Two strictly correlated electrons in a triple dot

In the continuous plane, the density ρ is a sum of normalized Gaussians ∝ exp(−a|r − R|²) with centres R on the z axis: weight 0.25 with a = 1 at z = 0, weight 1.5 with a = 0.5 at z = 2.5 and weight 0.25 with a = 2 at z = 6.5. At distance d the two electrons repel with 1/d. V is the least mean repulsion of any plan, a joint distribution of their positions with density ρ.

Bounds on V are rounded outwards (lower ones down, upper ones up). Percentages come from the printed numbers.

Let s be the distance from the z axis. Each electron has ⟨z⟩ = 2.688, a variance of 3.59 in z, and ⟨s²⟩ = 0.844. The mean d² is at most 4(3.59 + 0.844), which would need a fixed centre of mass. As 1/d is falling and convex in d², V ≥ 0.237, which misses by 19% of V (in percentages, the best upper bound below stands for V). Independent electrons would repel by 0.687 (uncertified).

Putting them on opposite sides of the axis keeps ρ and maximizes d² = (z − z′)² + (s + s′)², which leaves a transport problem in the half-plane of (z, s). On a mesh, a plan that pairs cells gives an upper bound. A bilinear Kantorovich potential with u(r) + u(r′) ≤ 1/d everywhere gives V ≥ ∫ρu. Both allow for the curvature of 1/d, at most 2/d³, inside the cells, and for the density beyond the mesh.
cells | V ≥ | V ≤ | gap/V | time
18×6 | 0.267 | 0.300 | 11% | 0.2 s
30×10 | 0.2877 | 0.2957 | 2.7% | 0.4 s
48×16 | 0.29226 | 0.29460 | 0.80% | 2 s
72×24 | 0.29334 | 0.29425 | 0.31% | 22 s
108×36 | 0.29371 | 0.29409 | 0.13% | 240 s

Moving the dots, with their shapes fixed (72×24 cells):
centres | V ≥ | V ≤
0, 0.625, 1.625 | 0.4139 | 0.4158
0, 1.25, 3.25 | 0.3630 | 0.3643
0, 3.75, 9.75 | 0.2550 | 0.2560

The rest is uncertified, from the finest mesh. For an electron at a given z, the table has the density per unit length, the mean number to its left, its partner's mean position and distance, u on and off the axis, and half the Hartree potential on the axis, which an independent partner would give. Only the potentials' slopes are comparable.
z | per length | number to the left | partner's z | distance | u, s = 0 | u, s = 0.7 | ½v_H
0 | 0.17 | 0.13 | 3.1 | 3.3 | 0.078 | 0.067 | 0.58
1 | 0.25 | 0.33 | 3.6 | 3.0 | 0.180 | 0.160 | 0.74
2 | 0.53 | 0.71 | 4.7 | 3.7 | 0.252 | 0.244 | 0.98
3 | 0.53 | 1.29 | 0.7 | 3.2 | 0.251 | 0.233 | 0.96
4 | 0.19 | 1.65 | 1.3 | 3.1 | 0.153 | 0.138 | 0.66
5 | 0.03 | 1.74 | 1.6 | 3.7 | 0.059 | 0.050 | 0.45
6 | 0.12 | 1.79 | 1.8 | 4.3 | −0.004 | −0.010 | 0.49
7 | 0.12 | 1.96 | 2.4 | 4.7 | −0.054 | −0.058 | 0.44

The plan has a correlation coefficient of −0.34 along the axis and −0.79 across it. Its mean d² is 12.66, against the limit of 17.7, and d has mean 3.502 and spread 0.63. With 0.40 electrons below z = 1.25, both lie on one side of it with probability 0.60; the least possible is 0.60, and independence gives 0.68.